Ground state of 27 particles with the Yukawa repulsion exp(−r)/r on a cone

27 identical classical particles lie on the cone z = 0.5ρ, ρ ≤ 1 (ρ is the distance from the z axis). Each of the 351 pairs adds v = exp(−r)/r, with r the straight-line distance. Enclose the lowest energy E₀ over all configurations.

Bounds, including the cost of any other n, are rounded outwards (lower ones down, upper ones up). Gaps come from the printed bounds.

The tangent in r² at r = 1.44 gives v ≥ 0.36526 − 0.096803r² (rounded outwards). All points lie in a ball of squared radius 1, so Σ_pairs r² ≤ 729, and E₀ ≥ 57. A regular 27-gon at ρ = 1 has the distances 0.232, 0.461, 0.684, 0.898, 1.099, 1.286, 1.455, 1.604, 1.732, 1.836, 1.916, 1.97, 1.997. Unrounded, they give v = 3.415, 1.367, 0.7376, 0.4540, 0.3032, 0.2151, 0.1605, 0.1253, 0.1021, 0.08679, 0.07683, 0.07083, 0.06801, so E₀ ≤ 194.0.

The best of 600 numerical descents (point group C2), with its particles grouped by place on the meridian, and with distances and energies from the unrounded positions:
particles | ρ | z | azimuths φ (°) | nearest r | Σv within
1 | 0 | 0 | – | 0.582 | 0
6 | 0.521 | 0.26 | 4 64 124 184 244 304 | 0.521 | 10.5641
20 | 1 | 0.5 | 0 18 36 54 72 90 108 126 144 162 180 198 216 234 252 270 288 306 324 342 | 0.312 | 89.7583
Pairs between rows add 5.7590 (1 with 2), 5.8482 (1 with 3), 49.5543 (2 with 3). The total, verified and rounded up, gives E₀ ≤ 161.484.

Let K(x, x′) = Σ_m K_m(s, s′) cos m(φ − φ′), s being the place on the meridian. If each K_m is a positive semidefinite form in a few functions of s, then Σ_ij K, with i = j included, is a sum of squares. Subtracting it and sharing the one-body terms among the pairs gives E₀ ≥ 351 min [v − 2K(x, x′) + W(x) + W(x′)] with W = −K(x, x)/26. With functions adapted to the trial configuration above, a semidefinite program picks K at sampled positions, and the minimum is then bounded rigorously on small cells that cover all positions. Its dual, the relaxed optimum, is a pair distribution that no configuration need have. The table gives its (uncertified) particle count and mean z in zones cut midway between the rows above. Gaps are relative to 27a|v′(a)| = 83.1, with a = 0.312 the median nearest distance.
functions for m = 0, 1, … | relaxed optimum | lower bound | gap | seconds
4 2 2 1 1 | 1.23 at ≈0, 0.42 at 0.23, 25.35 at 0.5 | 123.5 | 46% | 6.4
5 3 3 2 2 1 1 1 | 0.97 at ≈0, 3.89 at 0.23, 22.14 at 0.5 | 147.7 | 17% | 4.8
7 5 4 4 3 3 2 2 1 1 1 1 | 1 at ≈0, 5.47 at 0.26, 20.53 at 0.5 | 158.50 | 3.6% | 6.3
9 7 6 6 5 5 4 4 4 3 3 2 2 1 1 1 1 1 | 1 at ≈0, 6.25 at 0.26, 19.75 at 0.5 | 161.361 | 0.15% | 13
12 10 9 8 8 7 7 6 6 6 5 5 4 4 3 3 2 2 2 2 1 1 1 1 1 | 1 at ≈0, 6.27 at 0.26, 19.73 at 0.5 | 161.392 | 0.11% | 15

A harmonic costs nothing on a thin ring where its own sum vanishes. On the trial's largest row, the unrounded angles give Σ_ij cos m(φ − φ′) = 0, 8×10⁻⁹, 0, 0, 0, 0.004, 0, 4×10⁻⁶, 0, 0, 0, 5×10⁻⁶, 0, 0.02 for m = 1 to 14. Of the best kernel's gap of 0.092 (with shares from unrounded values), 22% is the trial's Σ_ij K, led by m = 0 (20%). Passing from sampled positions to whole cells loses 66%, and the rest is pairs above the minimum.

The number n of particles with z < 0.375 is 7 in the trial and 7.27 in the best kernel's relaxed optimum. Once n is fixed, pairs with two, one or no particles there can have separate minima. For n = 7 a new kernel gives 21 × 0.408407 + 140 × 0.462705 + 190 × 0.463613 ≥ 161.441. One more kernel is made for n = 0 to 6 together and one for n = 8 to 27 together (80 s in all), and each n takes the best bound from any kernel, the earlier ones included:
n | E, at least
0 to 4 | 164.015
5 | 163.213
6 | 162.212
7 | 161.441
8 | 161.632
9 | 162.293
10 to 27 | 163.006
Every ground state thus has n = 7, and any other n costs at least 0.14 more. In all, 161.441 ≤ E₀ ≤ 161.484, a gap of 0.052% against the tangent's 126%.